A wire with five sharp bends

A hard-walled strip of width 1 has mitred corners. Its centre line comes from infinity, turns 90° left at A, runs 1.5, turns 75° right at B, runs 3, turns 30° left at C, runs 1.5, turns 105° right at D, runs 3.5, turns 60° left at E, and goes on for ever. Bound the eigenvalues λₙ of −∇² below the continuum's edge π².

Bounds are rounded outwards (lower ones down, upper ones up). Gaps and binding energies come from the printed numbers.

Let the two leads start 1/4 beyond the first and last inner corners. Cut each lead off. A hard wall at the cut raises the levels. A Robin wall with the coefficient κ = √(t − ε), where t is that lead's threshold, can only lower any level that lies below the energy ε. With ε at the edge, finite elements (Lehmann–Goerisch from below, Ritz from above) bracket the count:

lead kept, in widths | Robin levels ≥ | hard levels ≤ | count | time
0 | 8.581, 8.629, 9.549, 10.09 | 8.632, 9.423, 10.49 | 2 to 3 | 0.3 s
1/2 | 8.627, 8.816, 9.637, 10.07 | 8.631, 9.139, 10.22 | 2 to 3 | 0.3 s
3/2 | 8.628, 8.935, 9.707, 10.04 | 8.631, 8.983, 9.924 | 2 to 3 | 0.4 s

Putting ε at each level gives the lower bounds below, and trial tails that decay at the rate κ give the upper ones. Binding is the edge minus the upper bound.

n | κ | lower | upper | binding/edge | gap/binding
1 | 1.113 | 8.62929 | 8.62970 | 12.6% | 0.033%
2 | 0.9542 | 8.9569 | 8.9586 | 9.23% | 0.19%
3 | 0.3178 | 9.76845 | 9.76852 | 1.02% | 0.069%

So exactly three levels lie below the edge, and the hard walls miss one. By the same method, a lone bend has its lowest level in [9.8597, 9.8599] at 30°, [9.7195, 9.7199] at 60°, [9.5159, 9.5166] at 75°, [9.1690, 9.1702] at 90° and [8.6429, 8.6454] at 105°. So by the upper bounds λ₁ binds 1.01 times as strongly as the sharpest bend alone. The table gives the trial probabilities (uncertified).

n | AB | BC | CD | DE | both ends
1 | 0.1% | 3.7% | 47.0% | 49.1% | 0.1%
2 | 48.7% | 15.9% | 0.1% | 0.2% | 35.1%
3 | <0.1% | 0.8% | 1.1% | 33.8% | 64.3%